The ground-state spin of Mn₈ as an 8-site fragment of the face-centred cubic lattice

All 8 sites are Mn²⁺ (s = 5/2). H = Σ J Sᵢ·Sⱼ over 13 bonds (model values, cm⁻¹):
J = 2 on 1–3, 2–4, 3–4, 3–5, 3–6, 4–5, 4–6, 5–6, 5–7, 5–8, 6–7, 6–8, 7–8
Without diagonalizing, which total spin from 0 to 20 has the least energy E(S)? M is the total Sᶻ.

Bounds are rounded outwards (lower ones down, upper ones up) unless marked “about”. Differences and the percentage come from the printed bounds.

Lieb–Mattis fails on the loop 3–4–5–3, with its 3 antiferromagnetic bonds. A best collinear state turns 3, 4, 7, 8 down and frustrates 3–4, 5–6, 7–8, for an energy −162.5 + 2×37.5 = −87.5 and |M| = 0.

S(A) sums the spins on the sites A, and a ⊗ b → c gives the sizes of two spins and of their sum. In a coupled state Sᵢ acts as gᵢS(A) (projection theorem), with g = 1 at first. Joining A to B adds the energy K times the product S(A)·S(B), where K = Σ J gᵢgⱼ over the bonds between them:
  Align S(3,8) to 5: g = 1/2.
  Align S(4,7) to 5: g = 1/2.
  Align S(5,6) to 5: g = 1/2, inner bonds 2×6.25 = 12.5.
  S₂ with S(4,7), 5/2 ⊗ 5 → 5/2: product (8.75 − 8.75 − 30)/2 = −15, K = 2×(1/2) = 1, energy −15; g scales by (8.75 − 15)/8.75 = −5/7 and 12/7.
  S(2,4,7) with S(5,6), 5/2 ⊗ 5 → 5/2: product (8.75 − 8.75 − 30)/2 = −15, K = 4×2×(1/2)×(6/7) = 24/7, energy −360/7; g scales by (8.75 − 15)/8.75 = −5/7 and 12/7.
  S₁ with S(2,4,5,6,7), 5/2 ⊗ 5/2 → 5: product (30 − 8.75 − 8.75)/2 = 6.25, K = 0, energy 0; g scales by 1/2 and 1/2.
  S(1,2,4,5,6,7) with S(3,8), 5 ⊗ 5 → 0: product (0 − 30 − 30)/2 = −30, K = 2×(1/2)×(1/2) + 2×2×(−15/49)×(1/2) + 4×2×(3/7)×(1/2) = 157/98, energy −2355/49.
So min E ≤ 12.5 − 15 − 360/7 − 2355/49 = −9995/98, with S = 0. A matrix-product state certifies E(0) ≤ −103.83. Any sector with a lower bound above that is out.

Split H − 4M into solvable pieces, whose minima add up to a lower bound. M′ is a piece's own M:
  2 S₁·S₃ − 4M′ is least at 5/2 ⊗ 5/2 → 1: 2×(−7.75) − 4×1 = −19.5; likewise S₂·S₄
  −2 S₅·S₆ is least at 5/2 ⊗ 5/2 → 5: 2×(−6.25) = −12.5
  S(3,4,5,6)² is least at spin 0: 0
  S(5,6,7,8)² − 4M′ is least at spin 1: 2 − 4×1 = −2
Bonds in several pieces get their full J: 2×2 − 2 = 2 on 5–6 (and bonds equivalent by symmetry). The pieces' fields total 4 on every site. Subtract the squares' s(s+1) terms, 70. The sum is −2×19.5 − 12.5 − 2 − 70 = −123.5, so at M = S, E(S) ≥ −123.5 + 4S. That reaches −103.83 at S ≈ 4.92, and excludes S ≥ 5.

A moment bound minimizes ⟨H⟩ requiring only ⟨O†O⟩ ≥ 0 for spin polynomials O of a given degree (at degree 3, scalars and vectors on connected sites), and that S² acts as S(S+1) in the moments used. Optimality adds two facts about a sector's lowest state: ⟨[H, Sᵢ·Sⱼ×Sₖ]⟩ = 0, and ⟨[O, [H, O]]⟩ ≥ 0 for O = Σ c Sᵢ·Sⱼ. Certified bounds on E(S) (costs are for S = 0), with a dash where one wasn't run:
S | multiplets | degree 1 (11 moments, <0.1 s) ≥ | degree 2 (117, 0.1 s) ≥ | + optimality (117, 0.1 s) ≥ | + degree 3 (401, 0.5 s) ≥ | trial ≤
0 | 2666 | −122.51 | −104.30 | −104.15 | −103.84 | −103.83
1 | 7700 | −121.84 | −103.87 | −103.75 | −103.34 | −103.15
2 | 11,900 | −120.49 | −102.54 | – | – | –
3 | 14,875 | −118.43 | −100.44 | – | – | –
4 | 16,429 | −115.62 | −97.53 | – | – | –
5 | 16,576 | −112.01 | −93.76 | – | – | –
The spins not listed are already excluded.

Degree 1 removes none; degree 2 removes S = 2, 3 and 4; optimality removes S = 1. E(0) is enclosed to 0.01 cm⁻¹ (0.0096% of 103.83). So the ground state has S = 0, as the collinear state suggests. The lowest level of another spin lies between −103.34 + 103.83 = 0.49 and −103.15 + 103.84 = 0.69 cm⁻¹ higher. In H − hM, no higher spin crosses before h = 0.49 cm⁻¹, about 0.52 T at g = 2 (0.9337 cm⁻¹ per tesla).

Uncertified, symmetrized ⟨Sᵢ·Sⱼ⟩ at S = 0 in the last relaxation (trial state in brackets), for one bond of each symmetry class: −7.99 (−7.99) on 1–3, 3.79 (3.82) on 3–4, −6.00 (−6.01) on 3–5, 6.25 (6.25) on 5–6, −7.05 (−7.05) on 5–7, 6.24 (6.25) on 7–8.